Four spin-½ electrons on Haldane's sphere at 2l = 7 with softened Coulomb repulsion, total spin 0

N = 4 spin-½ electrons share the 8 orbitals of one Landau level on a sphere, a finite shell with l = 7/2. That is the value 2l = (5/2) N − 3 of Halperin's singlet ν = 2/5 state. With n_m the number of pairs of angular momentum 2l − m (spin triplets for odd m, singlets otherwise), and Haldane's pseudopotentials V_m as coefficients,
H = 0.5919 n₀ + 0.4405 n₁ + 0.3681 n₂ + 0.3275 n₃ + 0.3028 n₄ + 0.2874 n₅ + 0.2783 n₆ + 0.274 n₇.
These are the rounded values for 1/√(r² + 1) (in units of e²/εℓ) in the n = 0 Landau level, with r the chord in magnetic lengths ℓ and radius √(7/2). There is no neutralizing background. Bound the lowest energy E with total spin S = 0.

Bounds are rounded outwards (lower ones down, upper ones up), and the certificate's constant down. Gaps come from the printed numbers.

The 8 numbers n_m ≥ 0 sum to 6, of which S(S + 1)/2 + 3N(N − 2)/8 = 3 are triplets. Spread evenly over the pair states they give 2.4362, the mean energy of all 336 states with S = S_z = 0. The best S = 0 vector in 72 occupation states (20 ms) gives E ≤ 2.0146. Gaps to the upper bound are given as shares of the 0.4216 gained below that mean.

Minimizing ⟨H⟩ over mean n_m, under conditions that every state obeys, bounds E from below. The rank-k density multipole has the square G_k = 4 + 2 Σ R_k(m) n_m ≥ 0, where the 6j symbol in R_k(m) = 8(−1)^m{7/2 7/2 7−m; 7/2 7/2 k} makes it a polynomial in x = (7 − m)(8 − m)/31.5 − 1: R₁ = x, R₂ = (63 x² + 2 x − 21)/40. The spin density gives G′_k = 12 + 2 (Σ_triplet − 3 Σ_singlet) R_k n_m ≥ 0.
With G₁ alone, the minimum 1.9997 has n₂ = 5/3, n₃ = 3 and n₄ = 4/3, where R₁ ≈ −0.048, −0.365, −0.619 and G₁ = 0.
Each row gives the bound, and the multipole that its minimum violates most (relative to its constant term), both from unrounded n_m.
conditions | E ≥ | gap | worst multipole | time
G_k, k ≤ 1 | 1.9997 | 3.5% | all ≥ 0 | <1 ms
all G_k, G′_k | 1.9997 | 3.5% | all ≥ 0 | 2 ms
Onsager's choice, subtracting the potential's own multipole expansion, gives 1.9089 (gap 25%).

A rounded certificate for the full linear program subtracts
0.057 G₁ − 0.004 (triplets − 3)
from H, leaving the constant −0.24000 and pair energies ≥ 0.37311. So E ≥ 6·0.37311 − 0.24000 ≥ 1.9986. The best trial state's excess of 0.0160 over that sits, by unrounded values, in n₅ (44%), n₇ (32%), n₁ (13%), n₂ (6%) and n₆ (4%), with the other 1% in smaller terms. The unrounded certificate, which isn't printed, proves the stronger 1.9997.

For cubic O, O†O + OO† has no three-body part, so it constrains the n_m too. Its positivity for O = a†a†a† (T1: 16 blocks up to 3×3, 50 ms) leaves the bound as it is. Adding O = a†a†a (T2: 21 blocks up to 8×8, 80 ms) gives 2.0053 (gap 2.2%). In all, 2.0053 ≤ E ≤ 2.0146, with the lower bound from the run with T2, whose own certificate isn't printed.

The mean n_m at each optimum, and the structure factor from all the unrounded n_m (uncertified):
m | x | spread evenly | linear program | + T1, T2 | best trial
0 | 0.78 | 1.25 | 0 | 0.00 | 0.0004
1 | 0.33 | 1.39 | 0 | 0.00 | 0.06
2 | −0.05 | 0.92 | 1.67 | 2.02 | 2.42
3 | −0.37 | 0.96 | 3.00 | 2.68 | 2.02
4 | −0.62 | 0.58 | 1.33 | 0.79 | 0.53
5 | −0.81 | 0.54 | 0 | 0.32 | 0.66
6 | −0.94 | 0.25 | 0 | 0.19 | 0.05
7 | −1.00 | 0.11 | 0 | 0.00 | 0.26
G_k/4 for k = 1, …, 7, linear program: 0, 0.10, 1.91, 1.25, 0.62, 0.95, 1.05.
+ T1, T2: 0.00, 0.19, 1.66, 1.41, 0.84, 0.80, 1.01.
Best trial: 0.00, 0.34, 1.35, 1.56, 1.02, 0.96, 0.74.

The same conditions, spin by spin:
S | E ≥ | E ≤
0 | 2.0053 | 2.0146
1 | 2.0070 | 2.0371
2 | 2.0254 | 2.0585
The ground state must have S = 0 or 1. A Zeeman term −B S_z forces S = 2 when B > 0.0515, and can't when 0 ≤ B < 0.0054.